What an optimal P, Q and G certificate looks like: vinyl acetate with its O3–C4–C5–H10 dihedral at 180°, in the valence orbitals of 6-31G

Vinyl acetate (C₄H₆O₂, SMILES C=COC(C)=O, with its heavy atoms numbered from the left), turned about its C4–C5 bond so that the dihedral O3–C4–C5–H10 is 180° (from 59°). Its nuclei are fixed at these points, in Å:
C1 −1.946 1.148 −1.306
C2 −0.727 0.815 −0.926
O3 −0.522 −0.083 0.095
C4 0.745 −0.389 0.444
C5 0.747 −1.382 1.572
O6 1.717 0.077 −0.084
H7 −2.815 0.73 −0.832
H8 −2.097 1.85 −2.104
H9 0.18 1.207 −1.37
H10 1.773 −1.62 1.843
H11 0.262 −2.3 1.247
H12 0.222 −0.966 2.426
We keep 34 electrons in 30 localized RHF/6-31G valence orbitals, freeze 12 core electrons and leave out everything beyond the span of the intrinsic atomic orbitals (built on a minimal ANO-RCC basis). Filled in Hartree–Fock: 1 = σ(C1–C2), 2 = π(C1–C2), 3 = σ(C1–H7), 4 = σ(C1–H8), 5 = σ(C2–O3), 6 = σ(C2–H9), 7 = sp(O3), 8 = p(O3), 9 = σ(O3–C4), 10 = σ(C4–C5), 11 = σ(C4–O6), 12 = π(C4–O6), 13 = σ(C5–H10), 14 = σ(C5–H11), 15 = σ(C5–H12), 16 = sp(O6), 17 = p(O6). Empty: 18 = σ*(C1–C2), 19 = π*(C1–C2), 20 = σ*(C1–H7), 21 = σ*(C1–H8), 22 = σ*(C2–O3), 23 = σ*(C2–H9), 24 = σ*(O3–C4), 25 = σ*(C4–C5), 26 = σ*(C4–O6), 27 = π*(C4–O6), 28 = σ*(C5–H10), 29 = σ*(C5–H11), 30 = σ*(C5–H12).

H is the Hamiltonian in these orbitals, defined by its integrals rounded to doubles, and E₀ is its lowest singlet energy, in this finite basis and not the continuum. Energies are in millihartree, measured from the Hartree–Fock energy, rounded to −304.53703 hartree. Hartree–Fock means the solution that our iterations reach, which need not be the lowest. Bounds are proved, rounding errors included, and other numbers are only computed. The bounds are rounded outwards, and the windows between them come from the printed numbers. A solve can stop short of its optimum, usually by under 0.1 millihartree, so two solves of the same program can differ slightly.

A lower bound L comes from a semidefinite program that writes H − L as a sum of squares, plus terms that vanish at this electron number and spin. The P, Q and G conditions supply the squares O†O in which O is a sum of terms a_p a_q (P), of terms a†_p a†_q (Q), or of terms a†_p a_q and a constant (G).

An upper bound comes from a trial state, for which we try two or more choices of orbitals and starting point, suggested by a rough solve of a larger program that also has squares of cubic operators, and keep the most promising. Apart from the bound, we compute the state's second-order perturbation correction, from a random sample of its terms if there are too many to sum.

A selected-CI trial state of about 500,000 determinants in localized orbitals gives E₀ ≤ −357.1, and second-order perturbation theory would lower its energy by 4.1. P, Q and G give E₀ ≥ −487.2, so the window between the bounds is 130.1 wide.

Each condition splits into blocks by the spin of O. Singlet P has the terms b(p,q) = (a_p↑ a_q↓ + a_q↑ a_p↓)/√2 and b(p,p) = a_p↑ a_p↓, and singlet Q has their adjoints. Singlet G has e(p,q) = (a†_p↑ a_q↑ + a†_p↓ a_q↓)/√2. For a triplet block we show one spin component, which carries the weight of all three. Every term of G has its Hartree–Fock mean subtracted. A block's weight is the sum of its squared coefficients, its rank counts its orthogonal squares that weigh over 1 millihartree, and its slack is the mean of its squares in the trial state. The slacks add up to the window, apart from rounding. A spin multiplet of squares counts once in the rank, and in full in the weight.
block | rank | weight | slack
singlet P | 42 | 1700 | 4.70
triplet P | 14 | 2500 | 3.35
singlet Q | 107 | 8200 | 12.52
triplet Q | 60 | 8900 | 9.10
singlet G | 191 | 34000 | 78.02
triplet G | 108 | 11000 | 22.32

Let Z be a block's Gram matrix, so that its squares sum to Σ Z_AB A†B over its terms A and B. A term's weight is Z_AA. Completing the square on A splits off Z_AA O†O, with O = Σ_B (Z_AB/Z_AA) B. The bound is tight only if O nearly annihilates the ground state. If Hartree–Fock dominates that state, O is built mostly of terms that annihilate Hartree–Fock, and uses the other terms X to cancel what correlation leaves. If X is nearly orthogonal to the rest of those, its best coefficient is about −Σ_B c_B ⟨X†B⟩/⟨X†X⟩, where the c_B are the coefficients of the terms that annihilate Hartree–Fock. Below, means are in the trial state, in thousandths.

Singlet P. Here are some of its heaviest terms.
term | orbitals | weight
b(26,26) | σ*(C4–O6) | 110
b(24,24) | σ*(O3–C4) | 100
b(22,22) | σ*(C2–O3) | 90
b(21,21) | σ*(C1–H8) | 82
b(20,20) | σ*(C1–H7) | 77
b(18,18) | σ*(C1–C2) | 77
b(25,25) | σ*(C4–C5) | 74
b(29,29) | σ*(C5–H11) | 69

Complete the square on b(26,26). The largest term of O that doesn't annihilate Hartree–Fock is X = b(12,12), for π(C4–O6), with ⟨X†X⟩ = 962. The largest that do are these.
term B | orbitals | coefficient | ⟨B†B⟩ | ⟨X†B⟩
b(26,26) | σ*(C4–O6) | 1.00 | 3.9 | −14
b(27,27) | π*(C4–O6) | 0.44 | 19.9 | −125
b(24,24) | σ*(O3–C4) | 0.42 | 6.4 | −3
b(25,25) | σ*(C4–C5) | 0.37 | 6.8 | −3
b(25,24) | σ*(C4–C5) and σ*(O3–C4) | 0.25 | 1.2 | 1
These suggest −(−1.00·14 − 0.44·125 − 0.42·3 − 0.37·3 + 0.25·1)/962 = 0.074 for the coefficient of X, and the certificate has 0.085.
With only the terms that annihilate Hartree–Fock, ⟨O†O⟩ would be 15.6. With all its terms it is 4.9.

Complete the square on b(29,29). The largest term of O that doesn't annihilate Hartree–Fock is X = b(14,14), for σ(C5–H11), with ⟨X†X⟩ = 987. The largest that do are these.
term B | orbitals | coefficient | ⟨B†B⟩ | ⟨X†B⟩
b(29,29) | σ*(C5–H11) | 1.00 | 8.6 | −89
b(28,28) | σ*(C5–H10) | 0.59 | 8.6 | −7
b(30,30) | σ*(C5–H12) | 0.59 | 8.5 | −7
b(25,25) | σ*(C4–C5) | 0.47 | 6.8 | −8
b(28,13) | σ*(C5–H10) and σ(C5–H10) | 0.16 | 2.7 | 0
b(29,28) | σ*(C5–H11) and σ*(C5–H10) | −0.16 | 1.1 | −1
These suggest −(−1.00·89 − 0.59·7 − 0.59·7 − 0.47·8 + 0.16·1)/987 = 0.102 for the coefficient of X, and the certificate has 0.127.
With only the terms that annihilate Hartree–Fock, ⟨O†O⟩ would be 23.8. With all its terms it is 3.6.

Triplet P. Here are some of its heaviest terms.
term | orbitals | weight
a18↑ a1↑ | σ*(C1–C2) and σ(C1–C2) | 310
a21↑ a4↑ | σ*(C1–H8) and σ(C1–H8) | 300
a23↑ a6↑ | σ*(C2–H9) and σ(C2–H9) | 290
a20↑ a3↑ | σ*(C1–H7) and σ(C1–H7) | 290
a28↑ a13↑ | σ*(C5–H10) and σ(C5–H10) | 270
a30↑ a15↑ | σ*(C5–H12) and σ(C5–H12) | 260
a29↑ a14↑ | σ*(C5–H11) and σ(C5–H11) | 260
a25↑ a10↑ | σ*(C4–C5) and σ(C4–C5) | 160

Complete the square on a18↑ a1↑. The largest term of O that doesn't annihilate Hartree–Fock is X = a17↑ a6↑, for p(O6) and σ(C2–H9), with ⟨X†X⟩ = 983. The largest that do are these.
term B | orbitals | coefficient | ⟨B†B⟩ | ⟨X†B⟩
a18↑ a1↑ | σ*(C1–C2) and σ(C1–C2) | 1.00 | 2.2 | 0
a21↑ a4↑ | σ*(C1–H8) and σ(C1–H8) | 0.60 | 1.2 | 0
a23↑ a6↑ | σ*(C2–H9) and σ(C2–H9) | −0.55 | 1.7 | 2
a20↑ a3↑ | σ*(C1–H7) and σ(C1–H7) | 0.51 | 1.2 | 0
a18↑ a3↑ | σ*(C1–C2) and σ(C1–H7) | −0.20 | 8.8 | 0
a22↑ a5↑ | σ*(C2–O3) and σ(C2–O3) | −0.17 | 3.6 | 0
These suggest −(−0.55·2)/983 = 0.001 for the coefficient of X, and the certificate has 0.007.
With only the terms that annihilate Hartree–Fock, ⟨O†O⟩ would be 2.0. With all its terms it is 2.2.

Complete the square on a29↑ a14↑. Its largest terms are these.
term B | orbitals | coefficient | ⟨B†B⟩
a29↑ a14↑ | σ*(C5–H11) and σ(C5–H11) | 1.00 | 1.3
a28↑ a13↑ | σ*(C5–H10) and σ(C5–H10) | 0.40 | 1.1
a30↑ a15↑ | σ*(C5–H12) and σ(C5–H12) | 0.37 | 1.3
a25↑ a10↑ | σ*(C4–C5) and σ(C4–C5) | −0.33 | 3.4
a27↑ a14↑ | π*(C4–O6) and σ(C5–H11) | 0.13 | 34.6
With only the terms that annihilate Hartree–Fock, ⟨O†O⟩ would be 1.5. With all its terms it is 1.6.

Singlet Q. Here are some of its heaviest terms.
term | orbitals | weight
b(16,16)† | sp(O6) | 520
b(7,7)† | sp(O3) | 430
b(17,16)† | p(O6) and sp(O6) | 350
b(8,7)† | p(O3) and sp(O3) | 270
b(16,12)† | sp(O6) and π(C4–O6) | 270
b(1,1)† | σ(C1–C2) | 260
b(11,11)† | σ(C4–O6) | 250
b(9,9)† | σ(O3–C4) | 230

Complete the square on b(16,16)†. The largest term of O that doesn't annihilate Hartree–Fock is X = b(27,27)†, for π*(C4–O6), with ⟨X†X⟩ = 949. The largest that do are these.
term B | orbitals | coefficient | ⟨B†B⟩ | ⟨X†B⟩
b(16,16)† | sp(O6) | 1.00 | 0.69 | −20
b(17,17)† | p(O6) | 0.21 | 0.78 | −6
b(12,12)† | π(C4–O6) | 0.17 | 17.8 | −125
b(16,11)† | sp(O6) and σ(C4–O6) | 0.15 | 0.37 | 3
b(27,12)† | π*(C4–O6) and π(C4–O6) | −0.13 | 17.4 | −49
b(26,16)† | σ*(C4–O6) and sp(O6) | 0.12 | 2.6 | 0
These suggest −(−1.00·20 − 0.21·6 − 0.17·125 + 0.15·3 + 0.13·49)/949 = 0.038 for the coefficient of X, and the certificate has 0.053.
With only the terms that annihilate Hartree–Fock, ⟨O†O⟩ would be 2.0. With all its terms it is 0.61.

Triplet Q. Here are some of its heaviest terms.
term | orbitals | weight
a†26↑ a†11↑ | σ*(C4–O6) and σ(C4–O6) | 870
a†24↑ a†9↑ | σ*(O3–C4) and σ(O3–C4) | 720
a†22↑ a†5↑ | σ*(C2–O3) and σ(C2–O3) | 690
a†17↑ a†16↑ | p(O6) and sp(O6) | 360
a†27↑ a†16↑ | π*(C4–O6) and sp(O6) | 350
a†27↑ a†12↑ | π*(C4–O6) and π(C4–O6) | 330
a†27↑ a†11↑ | π*(C4–O6) and σ(C4–O6) | 280
a†8↑ a†7↑ | p(O3) and sp(O3) | 270

Complete the square on a†26↑ a†11↑. Its largest terms are these.
term B | orbitals | coefficient | ⟨B†B⟩
a†26↑ a†11↑ | σ*(C4–O6) and σ(C4–O6) | 1.00 | 0.96
a†26↑ a†16↑ | σ*(C4–O6) and sp(O6) | 0.40 | 0.77
a†27↑ a†12↑ | π*(C4–O6) and π(C4–O6) | 0.39 | 1.8
a†24↑ a†17↑ | σ*(O3–C4) and p(O6) | 0.20 | 2.0
a†25↑ a†17↑ | σ*(C4–C5) and p(O6) | 0.14 | 4.5
a†24↑ a†9↑ | σ*(O3–C4) and σ(O3–C4) | −0.12 | 1.4
a†25↑ a†10↑ | σ*(C4–C5) and σ(C4–C5) | 0.09 | 2.7
With only the terms that annihilate Hartree–Fock, ⟨O†O⟩ would be 0.48. With all its terms it is 0.48.

Singlet G. Here are some of its heaviest terms.
term | orbitals | weight
e(11,26) | σ*(C4–O6) → σ(C4–O6) | 1000
e(5,22) | σ*(C2–O3) → σ(C2–O3) | 860
e(9,24) | σ*(O3–C4) → σ(O3–C4) | 840
e(1,18) | σ*(C1–C2) → σ(C1–C2) | 800
e(6,23) | σ*(C2–H9) → σ(C2–H9) | 690
e(13,28) | σ*(C5–H10) → σ(C5–H10) | 680
e(14,29) | σ*(C5–H11) → σ(C5–H11) | 670
e(3,20) | σ*(C1–H7) → σ(C1–H7) | 670

Complete the square on e(11,26). The largest term of O that doesn't annihilate Hartree–Fock is X = e(27,12), for π(C4–O6) → π*(C4–O6), with ⟨X†X⟩ = 971. The largest that do are these.
term B | orbitals | coefficient | ⟨B†B⟩ | ⟨X†B⟩
e(11,26) | σ*(C4–O6) → σ(C4–O6) | 1.00 | 12.1 | −79
e(12,27) | π*(C4–O6) → π(C4–O6) | 0.28 | 34.0 | −125
e(17,17) | p(O6) | −0.24 | 6.7 | 3
e(16,16) | sp(O6) | −0.24 | 2.8 | 0
e(26,26) | σ*(C4–O6) | −0.19 | 15.3 | −1
e(17,24) | σ*(O3–C4) → p(O6) | 0.19 | 7.1 | −53
e(12,12) | π(C4–O6) | −0.15 | 45.7 | −22
These suggest −(−1.00·79 − 0.28·125 − 0.24·3 + 0.19·1 − 0.19·53 + 0.15·22)/971 = 0.125 for the coefficient of X, and the certificate has 0.149.
With only the terms that annihilate Hartree–Fock, ⟨O†O⟩ would be 32.7. With all its terms it is 1.8.

Complete the square on e(1,18). The largest term of O that doesn't annihilate Hartree–Fock is X = e(19,2), for π(C1–C2) → π*(C1–C2), with ⟨X†X⟩ = 960. The largest that do are these.
term B | orbitals | coefficient | ⟨B†B⟩ | ⟨X†B⟩
e(1,18) | σ*(C1–C2) → σ(C1–C2) | 1.00 | 10.6 | −76
e(2,19) | π*(C1–C2) → π(C1–C2) | 0.30 | 38.8 | −165
e(21,21) | σ*(C1–H8) | 0.22 | 18.0 | 0
e(20,20) | σ*(C1–H7) | 0.21 | 18.0 | 0
e(4,4) | σ(C1–H8) | 0.20 | 18.5 | 0
e(3,3) | σ(C1–H7) | 0.20 | 18.5 | 0
e(22,22) | σ*(C2–O3) | −0.18 | 20.4 | 0
e(23,23) | σ*(C2–H9) | −0.17 | 18.5 | 0
These suggest −(−1.00·76 − 0.30·165)/960 = 0.131 for the coefficient of X, and the certificate has 0.170.
With only the terms that annihilate Hartree–Fock, ⟨O†O⟩ would be 36.1. With all its terms it is 2.8.

Triplet G. Here are some of its heaviest terms.
term | orbitals | weight
a†11↓ a26↑ | σ*(C4–O6) → σ(C4–O6) | 510
a†5↓ a22↑ | σ*(C2–O3) → σ(C2–O3) | 390
a†3↓ a20↑ | σ*(C1–H7) → σ(C1–H7) | 380
a†4↓ a21↑ | σ*(C1–H8) → σ(C1–H8) | 370
a†6↓ a23↑ | σ*(C2–H9) → σ(C2–H9) | 360
a†9↓ a24↑ | σ*(O3–C4) → σ(O3–C4) | 350
a†13↓ a28↑ | σ*(C5–H10) → σ(C5–H10) | 330
a†15↓ a30↑ | σ*(C5–H12) → σ(C5–H12) | 310

Complete the square on a†11↓ a26↑. The largest term of O that doesn't annihilate Hartree–Fock is X = a†26↓ a11↑, for σ(C4–O6) → σ*(C4–O6), with ⟨X†X⟩ = 983. The largest that do are these.
term B | orbitals | coefficient | ⟨B†B⟩ | ⟨X†B⟩
a†11↓ a26↑ | σ*(C4–O6) → σ(C4–O6) | 1.00 | 3.5 | 52
a†16↓ a26↑ | σ*(C4–O6) → sp(O6) | 0.24 | 0.41 | −12
a†26↓ a26↑ | σ*(C4–O6) | −0.18 | 7.4 | −9
a†16↓ a11↑ | σ(C4–O6) → sp(O6) | 0.16 | 1.9 | −3
a†17↓ a24↑ | σ*(O3–C4) → p(O6) | 0.16 | 0.59 | 5
a†12↓ a27↑ | π*(C4–O6) → π(C4–O6) | 0.14 | 18.3 | 18
a†10↓ a25↑ | σ*(C4–C5) → σ(C4–C5) | 0.13 | 7.1 | 5
These suggest −(1.00·52 − 0.24·12 + 0.18·9 − 0.16·3 + 0.16·5 + 0.14·18 + 0.13·5)/983 = −0.055 for the coefficient of X, and the certificate has −0.076.
With only the terms that annihilate Hartree–Fock, ⟨O†O⟩ would be 5.6. With all its terms it is 1.3.

Complete the square on a†6↓ a23↑. The largest term of O that doesn't annihilate Hartree–Fock is X = a†23↓ a6↑, for σ(C2–H9) → σ*(C2–H9), with ⟨X†X⟩ = 987. The largest that do are these.
term B | orbitals | coefficient | ⟨B†B⟩ | ⟨X†B⟩
a†6↓ a23↑ | σ*(C2–H9) → σ(C2–H9) | 1.00 | 8.2 | 85
a†1↓ a18↑ | σ*(C1–C2) → σ(C1–C2) | −0.27 | 3.7 | −7
a†5↓ a22↑ | σ*(C2–O3) → σ(C2–O3) | 0.18 | 6.6 | 7
a†23↓ a23↑ | σ*(C2–H9) | 0.11 | 2.9 | −4
a†6↓ a6↑ | σ(C2–H9) | 0.07 | 2.7 | 4
a†19↓ a19↑ | π*(C1–C2) | −0.07 | 10.0 | 0
These suggest −(1.00·85 + 0.27·7 + 0.18·7 − 0.11·4 + 0.07·4)/987 = −0.089 for the coefficient of X, and the certificate has −0.115.
With only the terms that annihilate Hartree–Fock, ⟨O†O⟩ would be 11.1. With all its terms it is 2.0.